The best order of 7 unequal line charges in a linear harmonic trap

7 classical particles move on the x axis: 2 of kind A (charge q = 1, trap energy 0.5x² − 0.5x), 3 of kind B (charge q = 3, trap energy 1.5x²) and 2 of kind C (charge q = 4, trap energy 2x² − 0.4x). A pair at distance r adds −qq′ ln r. Find the order in the ground state, and enclose its energy E₀.

Bounds, including the cost of other orders, are rounded outwards (lower ones down, upper ones up), and the closest rival's energy down and its slack up. Percentages come from the printed bounds.

In a fixed order each pair energy is convex in x′ − x, so it lies above its tangent at trial positions, a constant force qq′/r. The particles then decouple. With G the net force on one from the others and the linear term, minimizing kx²/2 − Gx, where k = q, gives E ≥ E_trial − Σ (kx − G)²/(2k) for that whole order. Take BBBCCAA at −4.2, −2.5, −0.9, 0.8, 2.8, 4.4, 5.3. For each later particle, a row gives the distance, the pair energy and the force on that particle.
B₁ | 1.7, −4.776, 5.294 | 3.3, −10.745, 2.727 | 5, −19.313, 2.4 | 7, −23.351, 1.714 | 8.6, −6.455, 0.349 | 9.5, −6.754, 0.316
B₂ | 1.6, −4.23, 5.625 | 3.3, −14.327, 3.636 | 5.3, −20.012, 2.264 | 6.9, −5.795, 0.435 | 7.8, −6.162, 0.385
B₃ | 1.7, −6.368, 7.059 | 3.7, −15.7, 3.243 | 5.3, −5.003, 0.566 | 6.2, −5.474, 0.484
C₄ | 2, −11.09, 8 | 3.6, −5.124, 1.111 | 4.5, −6.016, 0.889
C₅ | 1.6, −1.88, 2.5 | 2.5, −3.665, 1.6
A₆ | 0.9, 0.105, 1.111
particle | G | kx | slack
B₁ | −12.8 | −12.6 | 0.00667
B₂ | −7.051 | −7.5 | 0.0336
B₃ | −3 | −2.7 | 0.0150
C₄ | 3.495 | 3.2 | 0.0109
C₅ | 11.521 | 11.2 | 0.0129
A₆ | 4.35 | 4.4 | 0.00125
A₇ | 5.285 | 5.3 | 0.000113
The rows' pair energies sum to −71.394 − 50.526 − 32.545 − 22.23 − 5.545 + 0.105, and the trap adds 71.445. The minimum for BBBCCAA is therefore in [−110.771, −110.690].

trial for BBBCCAA | lower | upper | gap/(Σ_pairs qq′)
equal spacing 1.6 from −4, matched to the equilibrium | −114.6 | −108.9 | 3.8%
equilibrium rounded to 0.1 | −110.771 | −110.690 | 0.054%
equilibrium rounded to 0.01 | −110.7147 | −110.7122 | 0.0017%
equilibrium rounded to 0.001 | −110.7127934 | −110.7127884 | 3.3×10⁻⁶%
Here Σ_pairs qq′ = 150.

The closest rival, BBCBCAA, taken at −4.19, −2.43, −0.65, 1.05, 2.85, 4.41, 5.31, has the unbalanced forces −0.02, −0.023, 0.039, −0.051, 0.025, 0.014, 0.006, so it can't go below its energy less its slack, −110.142 − 0.001 = −110.143. Certifying all 210 orders at their equilibria, in interval arithmetic, took 0.3 s. The table has the lowest 14 and the highest two.
rank | order | spacings | E, at least
1 | BBBCCAA | 1.75, 1.56, 1.73, 2.01, 1.57, 0.90 | −110.7127902
2 | BBCBCAA | 1.76, 1.78, 1.70, 1.81, 1.56, 0.90 | −110.142
3 | BBCCBAA | 1.76, 1.79, 1.92, 1.79, 1.35, 0.89 | −109.68
4 | BBBCACA | 1.75, 1.56, 1.73, 1.33, 1.28, 1.77 | −109.54
5 | BCBBCAA | 2.00, 1.72, 1.50, 1.80, 1.56, 0.90 | −109.43
6 | BCBCBAA | 2.01, 1.73, 1.73, 1.79, 1.35, 0.89 | −108.97
7 | BBCBACA | 1.76, 1.78, 1.69, 1.14, 1.27, 1.76 | −108.96
8 | BBBACCA | 1.75, 1.55, 1.10, 1.18, 2.04, 1.78 | −108.66
9 | BBCCABA | 1.76, 1.79, 1.92, 1.33, 1.09, 1.53 | −108.61
10 | CBBBCAA | 1.87, 1.52, 1.50, 1.80, 1.56, 0.90 | −108.43
11 | BCCBBAA | 2.02, 1.95, 1.69, 1.59, 1.35, 0.89 | −108.41
12 | BCBBACA | 2.00, 1.71, 1.49, 1.14, 1.27, 1.76 | −108.24
13 | BBCABCA | 1.76, 1.78, 1.26, 0.99, 1.83, 1.78 | −108.12
14 | BBBCAAC | 1.75, 1.56, 1.72, 1.29, 0.66, 1.28 | −108.03
209 | AACBCBB | 0.83, 1.33, 1.72, 1.70, 1.72, 1.74 | −99.32
210 | AACCBBB | 0.83, 1.34, 1.95, 1.66, 1.53, 1.73 | −98.73
The first equilibrium's energy is at most −110.7127901. So −110.7127902 ≤ E₀ ≤ −110.7127901, and the ground state is BBBCCAA. Any other order costs at least 0.57 more, about 0.38% of Σ_pairs qq′.